Temple's bound for H₈⁷⁺ as a cube

Nuclei 1–8 (charge 1) are 1.5 from the origin along (±1,±1,±1). They are held fixed. An electron in ℝ³, at distances r₁, …, r₈ from them, has H = −½Δ − 1/r₁ − … − 1/r₈ in atomic units. We enclose its ground energy E from a trial function's mean ⟨H⟩ and variance σ².

Bounds are rounded outwards (lower ones down, upper ones up), and gaps come from the printed numbers. Each basis's ⟨H⟩ and Eckart's numerator are rounded up, and ρ and Eckart's denominator down.

The point group Oh makes all 8 sites equivalent. The distances, which the sums use unrounded, are
site | to 1 | to 2 | to 3 | to 4 | to 5 | to 6 | to 7 | to 8 | others' charge/distance, summed | ⟨H⟩ in its 1s orbital
1 | 0 | 1.73 | 1.73 | 2.45 | 1.73 | 2.45 | 2.45 | 3 | 3.29 | −3.61

The ground state has no node, so the group leaves it unchanged, and all trial functions below are invariant too. If ρ is at most the next level of that symmetry, then ⟨(H−E)(H−ρ)⟩ ≥ 0, so E ≥ ⟨H⟩ − σ²/(ρ − ⟨H⟩) once ⟨H⟩ < ρ. Birman–Schwinger with N Sturmian shells on each of the 8 sites and a bounded tail certifies these floors under the first three such levels:
N | lowest | second | third | time
2 | −5.78 | −4.47 | −4.10 | 10 ms
4 | −4.54 | −2.73 | −2.14 | 8 ms
6 | −4.50 | −2.65 | −1.72 | 9 ms
8 | −4.49 | −2.65 | −1.69 | 10 ms
12 | −4.49 | −2.65 | −1.68 | 40 ms
20 | −4.484 | −2.641 | −1.674 | 0.6 s
So take ρ = −2.65.

As a first trial function u, add up
10e^(−0.6rᵢ²) + 6e^(−4rᵢ²) for i = 1–8.
With T = −½Δ and V = T − H, normalized u has ⟨T⟩ = 0.49, ⟨V⟩ = 4.81, ‖Tu‖² = 0.865, 2⟨Tu,Vu⟩ = 6.236 and ⟨V²⟩ = 24.615. So ⟨H⟩ is in [−4.32, −4.31] and σ² = ‖Hu‖² − ⟨H⟩² ≈ 0.865 − 6.236 + 24.615 − 18.585, from unrounded integrals, is at most 0.659, which gives E ≥ −4.32 − 0.659/1.66 ≥ −4.72.

Now give each site Gaussians with exponents 0.03×2.5ʲ, j = 0–31 for s, 1–10 for p, 1–6 for d and 2–4 for f, and keep their combinations of that symmetry; the interval integrals take 5.5 s. Temple uses the Ritz vector, and Lehmann's bound is Temple's maximized over the basis, which grows in j or in angular momentum, whichever gives the smaller σ². The split is the percentage of σ² within 0.1 of a site, from 0.1 to 1, and beyond 1 (uncertified).
basis | size | ⟨H⟩ | σ² ≤ | split | Temple | Lehmann | its gap/(−E)
s, j≤3 | 4 | −4.301 | 0.921 | 24/48/28 | −4.86 | −4.78 | 11%
sp, j≤3 | 7 | −4.423 | 0.569 | 34/52/14 | −4.75 | −4.74 | 7.1%
sp, j≤6 | 13 | −4.468 | 0.317 | 72/17/11 | −4.65 | −4.63 | 3.6%
sp, j≤10 | 21 | −4.4698 | 0.105 | 49/18/33 | −4.528 | −4.515 | 1.0%
spd, j≤10 | 27 | −4.4825 | 0.0533 | 93/2/5 | −4.512 | −4.511 | 0.64%
spd, j≤15 | 32 | −4.48252 | 0.00850 | 60/10/30 | −4.4872 | −4.4865 | 0.089%
spd, j≤20 | 37 | −4.48252 | 0.00395 | 15/21/64 | −4.4847 | −4.4838 | 0.029%
spdf, j≤20 | 43 | −4.483085 | 0.000584 | 91/5/4 | −4.48341 | −4.48340 | 0.0070%
spdf, j≤25 | 48 | −4.4830851 | 0.000111 | 53/27/20 | −4.483146 | −4.483138 | 0.0012%
spdf, j≤31 | 54 | −4.4830851 | 6.11×10⁻⁵ | 15/48/37 | −4.483119 | −4.483111 | 0.00058%
In the last row Temple's bound is 6.11×10⁻⁵/1.83 ≈ 3.3×10⁻⁵ under ⟨H⟩, and beats the Sturmian floor −4.484.

Raising the top exponent from 286 to 27940 divides σ² by 6.3 and lifts Temple's bound by 0.025, while the unrounded ⟨H⟩ moves by 7×10⁻⁶. In the row spd, j≤20, Lehmann's vector cuts Temple's error, measured from −4.4830851, 2.3-fold although only 98% of it is the wanted state; 2% is the last row's second Ritz state, at −2.64.

Leaving out some of the 54 functions moves the two unrounded bounds as follows:
left out | ⟨H⟩ rises by | Lehmann falls by
j>10 | 6.6×10⁻⁶ | 0.021
exponents up to 0.075 | 7.5×10⁻⁷ | 2.2×10⁻⁶
p | 0.0019 | 0.0043
d | 0.0074 | 0.00077
f | 0.00056 | 0.00032

With ρ = −4.47 from N = 2, Temple's last gap would be 0.0047 in place of 3.3×10⁻⁵. Ignoring symmetry, ρ couldn't exceed the first excited level, about −3.680 (uncertified), which would widen the gap at least 2.2-fold. Lehmann's method with two levels under ρ = −1.68 gives E ≥ −4.483102. Its floor for the second level of this symmetry, with the second Ritz value, puts that level in [−2.64061, −2.63986], which is [1.84247, 1.84325] above E. By Eckart's inequality, at most (⟨H⟩ − E)/(ρ − E) ≤ 1.7×10⁻⁵/1.83 ≤ 9.3×10⁻⁶ of the last Ritz vector's squared norm lies outside the true state. Altogether −4.483102 ≤ E ≤ −4.4830851.